Density-matrix bounds for glyoxylic acid (C₂H₂O₃) as it twists about C1–O1, (8e, 7o)

The model geometry is planar Cs, with these bond lengths in Å: C1–O1 1.32; C1–O2 1.20; C1–C2 1.53; C2–O3 1.19; O1–H1 0.97; C2–H2 1.10. Angles: O1–C1–C2 113°, O2–C1–C2 123°, O3–C2–C1 125°, H2–C2–C1 112°, H1–O1–C1 112°. Dihedrals: O1–C1–C2–O3 0°, H1–O1–C1–C2 180°. From there the two halves turn rigidly about C1–O1, until the dihedral H1–O1–C1–O2 is θ = 0°, 30°, 60°, 90°, 120°, 150° and 180°. At each point H is the Coulomb Hamiltonian of 8 electrons in the 7 natural orbitals of a singlet CASSCF/6-31G solution, with 15 inner orbitals kept full. This finite model is defined by its integrals in double precision, and its lower bounds say nothing about the continuum.

Orbitals at 0° (main atomic weights):
1: π(C1–O1); O1 2p 83%, C1 2p 17%
2: σ(C1–O1); O1 2p 63%, C1 2p 23%
3: π(C1–O2); O2 2p 60%, C1 2p 24%
4: π(C2–O3); O3 2p 57%, C2 2p 35%
5: π*(C2–O3); C2 2p 39%, O3 2p 32%
6: π*(C–O, C–C); C1 2p 45%, C2 2p 20%, O2 2p 19%
7: σ*(C1–O1); C1 2p 32%, O1 2p 25%, C1 2s 22%

E(θ) is H's lowest singlet eigenvalue, in millihartree (mEh) from −301.318 hartree. The correlation energy will mean its depth below the restricted Hartree–Fock solution of H that is reached from Φ, the closed-shell determinant of these orbitals with most weight in that state. How do the lower bounds hold up along this path, and do MP2 or coupled cluster fall below them?

Energy bounds are rounded outwards (lower ones down, upper ones up), and MP2, CCSD and CCSD(T) energies towards E. The bounds' gaps, and the percentages that follow, come from the printed numbers.

⟨H⟩ is linear in the one- and two-electron density matrices (the moments), so its minimum under conditions that every state obeys is a lower bound, here certified in interval arithmetic. The minimizing moments are called the optimum. With annihilators a, occupations n = a†a and their total N, ⟨B†B⟩ ≥ 0 for any linear combination B of monomials aa (D), a†a† (Q) or a†a (G). For aaa (T1) or a†aa (T2), the three-electron terms cancel in ⟨B†B + BB†⟩ ≥ 0. The moments are spin-invariant, and obey the sum rules ⟨X(N − 8)⟩ = ⟨XS_z⟩ = 0 for X = 1 or a†a.

Full CI gives the trial state Ψ, which is numerically exact, so the gaps below are the lower bounds' own slack.
θ | natural occupations | weight of Φ | correlation energy | E ≤
0° | 1.99 1.98 1.94 1.90 0.11 0.06 0.02 | 0.91 | 106 | −107.634
30° | 1.99 1.98 1.93 1.90 0.11 0.06 0.02 | 0.91 | 106 | −102.287
60° | 1.99 1.98 1.93 1.90 0.11 0.07 0.02 | 0.90 | 105 | −91.669
90° | 2.00 1.98 1.92 1.90 0.12 0.07 0.02 | 0.90 | 104 | −86.053
120° | 1.99 1.98 1.92 1.90 0.11 0.07 0.02 | 0.90 | 105 | −89.988
150° | 1.99 1.98 1.93 1.90 0.11 0.06 0.02 | 0.90 | 106 | −98.918
180° | 1.99 1.98 1.93 1.91 0.11 0.06 0.02 | 0.91 | 106 | −103.721

Lower bounds, with each gap as a share of the correlation energy:
θ | DQ | DQG | DQG+T1 | DQG+T1+T2
0° | −235.6 (121%) | −110.72 (2.9%) | −108.425 (0.75%) | −107.716 (0.077%)
30° | −222.9 (114%) | −105.31 (2.9%) | −103.035 (0.71%) | −102.356 (0.065%)
60° | −193.4 (97%) | −94.53 (2.7%) | −92.326 (0.63%) | −91.715 (0.044%)
90° | −173.5 (84%) | −88.78 (2.6%) | −86.631 (0.56%) | −86.090 (0.036%)
120° | −190.0 (95%) | −92.86 (2.7%) | −90.619 (0.60%) | −90.036 (0.046%)
150° | −217.4 (112%) | −102.07 (3.0%) | −99.675 (0.71%) | −98.989 (0.067%)
180° | −229.7 (119%) | −106.99 (3.1%) | −104.534 (0.77%) | −103.806 (0.080%)
mean seconds | 0.2 | 0.3 | 0.6 | 5.4

Next is the DQG optimum, uncertified. An eigenvalue is the least value of a condition's mean square over B with coefficients of norm 1 (– if above −10⁻⁵).
θ | DQG gap | largest difference from Ψ's occupations | T1 eigenvalue | T2 eigenvalue | gap closed by T1
0° | 3.086 | 0.0082 | −0.0038 | −0.0070 | 74%
30° | 3.023 | 0.0077 | −0.0040 | −0.0068 | 75%
60° | 2.861 | 0.0060 | −0.0040 | −0.0060 | 77%
90° | 2.727 | 0.0047 | −0.0040 | −0.0056 | 79%
120° | 2.872 | 0.0059 | −0.0042 | −0.0062 | 78%
150° | 3.152 | 0.0077 | −0.0044 | −0.0072 | 76%
180° | 3.269 | 0.0084 | −0.0043 | −0.0075 | 75%

At 0°, Ψ has the leading weights |2222000⟩ 0.906, |2220200⟩ 0.031, |2202110⟩ 0.011 (digits are occupations of that point's natural orbitals, in order). The DQG optimum violates T2, for example on orbitals 2 [σ(C1–O1)], 6 [π*(C–O, C–C)] and 7 [σ*(C1–O1)]. For B = a†₆↑a₇↑a₂↑ (braces are anticommutators), {B†, B} = n₂↑(1−n₆↑)n₇↑ + (1−n₂↑)n₆↑(1−n₇↑) = n₆↑ − n₂↑n₆↑ + n₂↑n₇↑ − n₆↑n₇↑ has the mean 0.0005 in Ψ, but −0.0011 in that optimum. Alone, this inequality gives E ≥ −110.66, closing 1.9% of the gap.

That optimum also violates T1, for example on orbitals 2 [σ(C1–O1)], 5 [π*(C2–O3)] and 7 [σ*(C1–O1)]. For B = a₇↑a₅↑a₂↑, {B†, B} = n₂↑n₅↑n₇↑ + (1−n₂↑)(1−n₅↑)(1−n₇↑) = 1 − n₂↑ − n₅↑ − n₇↑ + n₂↑n₅↑ + n₂↑n₇↑ + n₅↑n₇↑ has the mean 0.0001 in Ψ, but −0.0017 in that optimum. Alone, this inequality gives E ≥ −110.67, closing 1.6% of the gap.

At 90°, Ψ has the leading weights |2222000⟩ 0.901, |2211110⟩ 0.033, |2220200⟩ 0.024. The DQG optimum violates T1, for example on orbitals 3 [π(C–O, C–C)], 4 [π(C2–O3)] and 6 [π*(C–O, C–C)]. For B = a₆↓a₄↑a₃↑, {B†, B} = n₃↑n₄↑n₆↓ + (1−n₃↑)(1−n₄↑)(1−n₆↓) = 1 − n₃↑ − n₄↑ − n₆↓ + n₃↑n₄↑ + n₃↑n₆↓ + n₄↑n₆↓ has the mean 0.0014 in Ψ, but −0.0011 in that optimum. Alone, this inequality, the better of two tried, gives E ≥ −88.75, closing 1.1% of the gap.

At 180°, where the DQG gap is largest in mEh, Ψ has the leading weights |2222000⟩ 0.905, |2220200⟩ 0.022, |2211110⟩ 0.020. The DQG optimum violates T2, for example on orbitals 1 [π(C1–O1)], 5 [π*(C1–O2, C2–O3)] and 6 [π*(C–O, C–C)]. Take B₁ = a†₁↓a₅↑a₁↑ and B₂ = a†₆↓a₆↑a₅↑.
rounded mean of | Ψ | DQG
{B₁†, B₁} = n₁↑(1−n₁↓)n₅↑ + (1−n₁↑)n₁↓(1−n₅↑) = n₁↓ − n₁↑n₁↓ + n₁↑n₅↑ − n₁↓n₅↑ | 0.0021 | 0.0019
{B₂†, B₂} = n₅↑n₆↑(1−n₆↓) + (1−n₅↑)(1−n₆↑)n₆↓ | 0.0021 | −0.0004
{B₁†, B₂} = −[n₅↑ + (1−n₅↑)]a†₁↑a†₆↓a₆↑a₁↓ = −a†₁↑a†₆↓a₆↑a₁↓ | 0.0017 | 0.0018
The last column's −0.0004 for B₂ is already impossible, and the cross term makes it worse. For B = B₁ − B₂, ⟨B†B + BB†⟩ = 0.0019 − 0.0004 − 2×0.0018 = −0.0021, against 0.0008 in Ψ. Alone, this 2×2 block gives E ≥ −106.87, closing 3.7% of the gap.

That optimum also violates T1, for example on orbitals 2 [σ(C1–O1)], 5 [π*(C1–O2, C2–O3)] and 7 [σ*(C1–O1)]. For B = a₇↑a₅↑a₂↑, {B†, B} = n₂↑n₅↑n₇↑ + (1−n₂↑)(1−n₅↑)(1−n₇↑) = 1 − n₂↑ − n₅↑ − n₇↑ + n₂↑n₅↑ + n₂↑n₇↑ + n₅↑n₇↑ has the mean 0.0001 in Ψ, but −0.0018 in that optimum. Alone, this inequality gives E ≥ −106.90, closing 2.8% of the gap.

MP2, CCSD (iterated from the CISD amplitudes) and CCSD(T) are floating-point values for the same H, on the restricted Hartree–Fock solution that Φ relaxes to.
θ | HOMO–LUMO gap (hartree) | MP2 | CCSD | CCSD(T)
0° | 0.63 | −69.8 | −106.35 | −107.43
30° | 0.63 | −63.7 | −101.12 | −102.089
60° | 0.63 | −51.7 | −90.81 | −91.502
90° | 0.63 | −45.4 | −85.38 | −85.912
120° | 0.63 | −49.8 | −89.13 | −89.820
150° | 0.61 | −60.1 | −97.73 | −98.720
180° | 0.61 | −65.6 | −102.39 | −103.51
All the values shown lie above the upper bounds, and so above E.

One point's lower bound and another's upper bound enclose E(90°) − E(0°), which the trial energies put at 21.581.
conditions | at least | at most | width over that
DQG | −88.78 − (−107.634) = 18.854 | −86.053 − (−110.72) = 24.667 | 27%
DQG+T1 | −86.631 − (−107.634) = 21.003 | −86.053 − (−108.425) = 22.372 | 6.3%
DQG+T1+T2 | −86.090 − (−107.634) = 21.544 | −86.053 − (−107.716) = 21.663 | 0.55%
DQG proves that 0° is the lowest of these points in this orbital space, whereas DQ cannot rule out 30°, 60°, 90°, 120°, 150° or 180°.